A strict-correlation bound on the ground state of four electrons hopping on 12 sites of a simple cubic lattice

A finite lattice model has four spin-polarized electrons, at most one per site. The sites are A (1,0,0), B (1,1,0), C (2,1,0), D (1,2,0), E (1,0,1), F (0,1,1), G (1,1,1), H (2,1,1), J (0,2,1), K (1,2,1), L (1,1,2), M (2,1,2). The Coulomb pair energy 100/r is rounded to w = 100, 71, 58, 50, 45, 41 at squared distances r² = 1, 2, 3, 4, 5, 6. A trap 20r² around G gives the rounded site energies v = A 40, B 20, C 40, D 40, E 20, F 20, G 0, H 20, J 40, K 20, L 20, M 40. With n_i counting the particles on site i, the Hamiltonian is Ĥ = T + Σ v_i n_i + W, where W is the total repulsion and T hops with amplitude −t = −15 along the bonds AB, AE, BC, BD, BG, CH, DK, EG, FG, FJ, GH, GK, GL, HM, JK, LM. E₀ is its lowest eigenvalue.

Bounds are rounded outwards (lower ones down, upper ones up). Gaps come from the printed numbers.

The pair energies are
    B   C   D   E  F   G   H   J   K   L   M
A 100  71  50 100 58  71  58  41  45  45  41
B     100 100  71 71 100  71  58  71  50  45
C          71  58 45  71 100  41  58  45  50
D              45 58  71  58  71 100  45  41
E                 71 100  71  45  50  71  58
F                    100  50 100  71  71  45
G                        100  71 100 100  71
H                             45  71  71 100
J                                100  58  41
K                                     71  58
L                                        100

Upper bounds. Without hopping, a best configuration (list of occupied sites) is ADFM, with repulsion 50 + 58 + 41 + 58 + 41 + 45 = 293 and site energy 140, so E₀ ≤ 433. A trial vector from diagonalizing 495 states gives E₀ ≤ 363.01, with ⟨n⟩ = A 0.39, B 0.28, C 0.32, D 0.30, E 0.55, F 0.30, G 0.09, H 0.16, J 0.54, K 0.19, L 0.30, M 0.57 (rounding makes them total 3.99). Gaps are relative to the 69.99 that hopping gains.

Lower bounds. For any potential u, Ĥ = (T + Σ (v_i + u_i) n_i) + (W − Σ u_i n_i). The first part describes free fermions, and is at least the sum of its lowest filled levels, which are rounded down here. The second is classical, and is at least its minimum over the 495 configurations.
1. Take u = 0. The filled levels sum to −32.44 + 3.75 + 4.43 + 10.21 = −14.05. The classical minimum is 285, at ACJM (tied with ADJM). So E₀ ≥ 270.95 (gap 132%).
2. Take u = −v, which leaves bare hopping. The filled levels sum to −46.53 − 24.28 − 22.70 − 15.67 = −109.18. The classical minimum is 293 + 140 = 433, at ADFM (tied with CEJM). So E₀ ≥ 323.82 (gap 56%).
3. Take the mean field of the trial occupations, Σ_{j≠i} w_ij ⟨n_j⟩, rounded and shifted: u = (33, 79, 32, 34, 33, 57, 141, 83, 7, 76, 54, 0). The filled levels sum to 30.17 + 35.75 + 41.45 + 56.81 = 164.18. The classical minimum is 353 − 249 = 104, at AFHK. So E₀ ≥ 268.18 (gap 135%).
4. Maximize over u, which is Kohn–Sham theory with the strictly correlated functional, and round: u = (7, 42, 15, 13, 27, 28, 80, 35, 4, 38, 27, 0). The filled levels sum to 11.63 + 23.43 + 26.87 + 36.46 = 98.39. The classical minimum is 293 − 48 = 245, at ADFM (tied with 10 others). So E₀ ≥ 343.39 (gap 28%).

Before u is rounded, mixtures of the free ground states and of the classical minima share one density, A 0.43, B 0.32, C 0.25, D 0.30, E 0.48, F 0.32, G 0.16, H 0.24, J 0.47, K 0.23, L 0.29, M 0.50 (uncertified; rounding makes them total 3.99). The determinant of the filled levels is itself a trial state, with energy at most 370.5. The gap of 19.62 has two sources: the trial vector lies 5.07 above step 4's sum of levels and 14.55 above its classical minimum. Eight of the vector's likeliest configurations are
configuration | repulsion W | Σu | W − Σu above its minimum | probability
BEJM | 71 + 58 + 45 + 45 + 58 + 41 = 318 | 73 | 0 | 0.071
CEJM | 58 + 41 + 50 + 45 + 58 + 41 = 293 | 46 | 2 | 0.058
DEJM | 45 + 71 + 41 + 45 + 58 + 41 = 301 | 44 | 12 | 0.041
ADFM | 50 + 58 + 41 + 58 + 41 + 45 = 293 | 48 | 0 | 0.039
CEJL | 58 + 41 + 45 + 45 + 71 + 58 = 318 | 73 | 0 | 0.038
DEFM | 45 + 58 + 41 + 71 + 58 + 45 = 318 | 68 | 5 | 0.035
ACJL | 71 + 41 + 45 + 41 + 45 + 58 = 301 | 53 | 3 | 0.030
ACJM | 71 + 41 + 41 + 41 + 50 + 41 = 285 | 26 | 14 | 0.029

Changing the hopping, with u optimized anew and each gap relative to that hopping's gain:
t | E₀ ≥, with u = 0 | E₀ ≥, best u | E₀ ≤ | gap
2 | 342.5 | 424.91 | 430.40 | 211%
5 | 331.4 | 408.54 | 419.44 | 80%
15 | 270.9 | 343.39 | 363.01 | 28%
20 | 236.7 | 308.60 | 330.80 | 22%
50 | 22.8 | 94.27 | 123.34 | 9.4%
200 | −1066.2 | −993.40 | −960.28 | 2.4%